Bazley's bounds for two fermions on a ring, with van der Waals repulsion

Two spin-polarized fermions on a ring have H = ½(p₁² + p₂²) + V, with V = 50/r⁶ along the chord r, for unit radius. E is the lowest level with total angular momentum 0.

Bounds are rounded outwards (lower ones down, upper ones up). Gaps come from the printed numbers.

Write the state as f(r) times the free state with momenta −1 and 1. On f, H = 1 + K + V, and means ⟨…⟩ have the weight r²(4 − r²)^(1/2) on [0, 2]. Here Krᵏ = ¼k(k + 4) rᵏ − k(k + 1) rᵏ⁻², so Kr² = −6 + 3r². ⟨Krᵏ⟩ = 0 gives ⟨r²⟩ = 2, ⟨r⁴⟩ = 5, ⟨r⁶⟩ = 14, ⟨r⁸⟩ = 42 and ⟨r¹⁰⟩ = 132.

K has eigenfunctions f₀ = 1 and f₁ = 1 − (1/2)r², at 0 and 3, and ⟨f₁²⟩ = ⟨1 − r² + (1/4)r⁴⟩ = 1 − 2 + 5/4 = 1/4. If P projects on the first n, Schwarz's inequality gives Bazley's V ≥ P(PV⁻¹P)⁻¹P. K plus this smaller operator is an n × n matrix with all other levels untouched, so its levels are lower bounds. V⁻¹ = r⁶/50 needs
⟨f₀|r⁶|f₀⟩ = ⟨r⁶⟩ = 14
⟨f₀|r⁶|f₁⟩ = ⟨r⁶ − (1/2)r⁸⟩ = 14 − 21 = −7
⟨f₁|r⁶|f₁⟩ = ⟨r⁶ − r⁸ + (1/4)r¹⁰⟩ = 14 − 42 + 33 = 5.
Normalized, V⁻¹ ≈ [[0.2800, −0.2800], [−0.2800, 0.4000]], which is inverted before rounding.
n = 1 gives the level 50/14 ≈ 3.571, but f₁ stays at 3, so only E − 1 ≥ 3.
For n = 2, inverting and adding K gives [[11.9048, 8.3333], [8.3333, 11.3333]], with lowest eigenvalue 11.61905 − √(0.28575² + 8.3333²) ≈ 3.281 < 8, so E − 1 ≥ 3.280.

Against the weight's r², ⟨r⁻⁶⟩ diverges, so first-order theory gives no upper bound. Here are the bounds on E − 1, with gaps relative to V's shift of this level, about 3.54.
n | lower | below the final upper bound
1 | 3.000 | 15%
2 | 3.280 | 7.3%
4 | 3.5365 | 0.085%
8 | 3.539451 | 0.0013%
16 | 3.539498510 | 1.7×10⁻⁶%
32 | 3.53949856921 | 5.9×10⁻⁹%
Inner projections and Rayleigh–Ritz on 24 powers of r, odd ones included and the trial ones starting at r² (0.25 s), give 3.53949856909 ≤ E − 1 ≤ 3.53949856942. Altogether 4.53949856921 ≤ E ≤ 4.53949856942.